Exactly solvable pieces for the spin-1/2 Heisenberg model on the triangle-decorated face-centred cubic lattice, J = (1, −1/2)

Spins 1/2 sit on the infinite face-centred cubic lattice with an extra site joined to both ends of every bond. Its 3D cell has seven sites (A, B1 to B6), and A(1,0,0) is A shifted by (1,0,0) cells. Each cell's 18 bonds form two symmetry classes:
class 1, J₁ = 1: A–A(1,0,0), A–A(0,1,0), A–A(0,0,1), A–A(1,−1,0), A–A(1,0,1), A–A(0,1,1) (original bonds, making a connected net)
class 2, J₂ = −1/2: A–B1, A–B1(0,−1,−1), A–B2, A–B2(0,−1,0), A–B3, A–B3(−1,0,−1), A–B4, A–B4(−1,1,0), A–B5, A–B5(0,0,1), A–B6, A–B6(1,0,0) (making a connected net)
H = Σ J Sᵢ·Sⱼ counts each bond once, with ħ = 1. Bound the ground-state energy per site, e.

Decimal bounds are rounded outwards (lower ones down, upper ones up). Gaps and percentages come from the printed numbers.

Let cₖ be the mean of ⟨S·S⟩ over class k. The classes have 6/7 and 12/7 bonds per site, so e = (6/7)c₁ − (6/7)c₂. An operator inequality on a small piece, averaged over its symmetry copies, constrains c₁ and c₂ in any state. Minimizing e under such constraints gives a lower bound. A piece's sites are numbered as listed, and a sum of spins shares its letter with its quantum number.

Single bonds allow −3/4 ≤ c₁, c₂ ≤ 1/4, so e ≥ −6/7, with the optimum c = (−3/4, 1/4).

Stars.
(a) On the twelve-arm star {A, A(1,0,0), A(−1,0,0), A(0,1,0), A(0,−1,0), A(0,0,1), A(0,0,−1), A(1,−1,0), A(−1,1,0), A(1,0,1), A(−1,0,−1), A(0,1,1), A(0,−1,−1)}, K = S₂+…+S₁₃ and T = S₁+K give S₁·K = (1/2)T(T+1) − (1/2)K(K+1) − 3/8, with minimum −7/2 at (K, T) = (6, 11/2) (next −3 at (5, 9/2), then −5/2 at (4, 7/2)). Its twelve bonds of class 1 give 12c₁ ≥ −7/2, which the last optimum's −9 violates.
By c₂ ≤ 1/4 and (a), e = (6/7)(−c₂) + (1/14)(12c₁) ≥ −3/14 − 1/4 = −13/28, now at c = (−7/24, 1/4).

Simplices.
(b) On the triangle {A, A(1,0,0), A(0,0,−1)}, T = S₁+S₂+S₃ gives S₁·S₂ + S₁·S₃ + S₂·S₃ = (1/2)T(T+1) − 9/8, with minimum −3/4 at T = 1/2 (next 3/4 at 3/2). Its three bonds of class 1 give 3c₁ ≥ −3/4, which the last optimum's −7/8 violates.
By c₂ ≤ 1/4 and (b), e = (6/7)(−c₂) + (2/7)(3c₁) ≥ −3/14 − 3/14 = −3/7, now at c = (−1/4, 1/4).

Complete multipartite pieces.
(c) On the square pyramid {A(1,0,0), A, A(1,1,1), A(0,1,0), A(1,0,1)}, K = S₂+S₃, L = S₄+S₅ and T = S₁+K+L give S₁·K + S₁·L + K·L = (1/2)T(T+1) − (1/2)L(L+1) − (1/2)K(K+1) − 3/8, with minimum −2 at (K, L, T) = (1, 1, 1/2) (next −1 at (0, 1, 1/2)), up to swapping like groups of sites. Its eight bonds of class 1 give 8c₁ ≥ −2, which the last optimum's −2 just meets.
They gain nothing, as c = (−1/4, 1/4) still satisfies all 5 inequalities kept for these pieces. The others aren't listed here.

Pieces with weighted inner bonds.
(d) On the triangle {B1, A, A(0,1,1)}, K = S₂+S₃ and T = S₁+K give −2S₁·K + S₂·S₃ = −T(T+1) + (3/2)K(K+1), with minimum −3/4 at (K, T) = (0, 1/2) and (1, 3/2) (next 9/4 at (1, 1/2)). Its bonds 2–3 (class 1) and 1–2, 1–3 (class 2), counted with their weights, give c₁ − 4c₂ ≥ −3/4, which the last optimum's −5/4 violates.
(e) On the 6-site piece {A, A(1,0,0), A(0,1,0), A(0,0,−1), A(1,−1,0), A(1,0,1)}, K = S₁+S₂, L = S₃+S₄+S₅+S₆ and T = K+L give K·L + 3S₁·S₂ = (1/2)T(T+1) − (1/2)L(L+1) + K(K+1) − 9/4, with minimum −9/4 at (K, L, T) = (0, 0, 0), (0, 1, 1), (0, 2, 2) and (1, 2, 1) (next −5/4 at (1, 1, 0)). Its nine bonds of class 1, counted with their weights, give 11c₁ ≥ −9/4, which the last optimum's −11/4 violates.
By (d) and (e), e = (3/14)(c₁ − 4c₂) + (9/154)(11c₁) ≥ −9/56 − 81/616 = −45/154, now at c = (−9/44, 3/22).

Trial states give upper bounds.
Point the spins in a plane, with A at 0°, B1 at 295°, B2 at 295°, B3 at 65°, B4 at 310°, B5 at 0°, B6 at 295°, and turn them by 130°, 230° and 0° per cell along the three axes. Then c₁ = (1/24)cos 0° + (1/24)cos 100° + (1/6)cos 130° and c₂ = (1/24)cos 0° + (1/24)cos 50° + (1/6)cos 65°, so e ≤ −0.1813.
Put the whole cell up, reversing with each step along the second or third axis. Then 4 of 6 and 4 of 12 bonds are antiparallel, so c = (−1/12, 1/12) and e ≤ −1/7 < −0.1428.
On each antiparallel bond of class 1, with i up and j down, now apply exp(−2iθ SˣᵢSʸⱼ), and write s = sin θ, u = cos θ. These gates commute, and a partner of spin S shortens a site's mean spin by u^(2S). Summing 2S over a site's partners gives m = 8 (A) and 0 (B1, B2, B3, B4, B5, B6). With g = uᵐ⁻¹, a gated bond's ⟨S·S⟩ is multiplied by gᵢgⱼ + s(gᵢ + gⱼ), and any other's by u^(2S) for each partner that its ends don't share:
  c₁ = (1/12)u⁸ − (1/6)u¹⁴ − (1/3)su⁷
  c₂ = (1/12)u⁸
At s = 0.13, c ≈ (−0.1109, 0.0778) and e ≤ −0.1617.

Each row keeps the pieces above it, except in the last column. Gaps run from the exact fractions above to the −0.1813 of the coplanar state, relative to its magnitude.
pieces added | inequalities kept for these pieces (the strongest for each left side) | e ≥ | gap | e ≥ from these and single bonds
single bonds | 4 | −0.8572 | 373% | −0.8572
stars | 3 | −0.4643 | 156% | −0.4643
simplices | 2 | −0.4286 | 136% | −0.4286
complete multipartite pieces | 5 | −0.4286 | 136% | −0.4286
pieces with weighted inner bonds | 20 | −0.2923 | 61% | −0.2923
The last column also rests on:
  for complete multipartite pieces, e = (6/7)(−c₂) + (3/28)(8c₁) ≥ −3/14 − 3/14 = −3/7
Of the inequalities kept in all rows together, 25 aren't printed above, as no bound in the table needs them.

So −0.2923 ≤ e ≤ −0.1813. The coplanar state, with c ≈ (−0.0727, 0.1389), leaves slack 0.1217 in (d) and 1.4503 in (e). Multiplied by 3/14 and 9/154, that is 23% and 76% of the gap of 0.1110 (99% in all, owing to rounding). With e ≤ −0.1813, the inequalities above force −0.205 ≤ c₁ ≤ −0.032; 0.006 ≤ c₂ ≤ 0.180.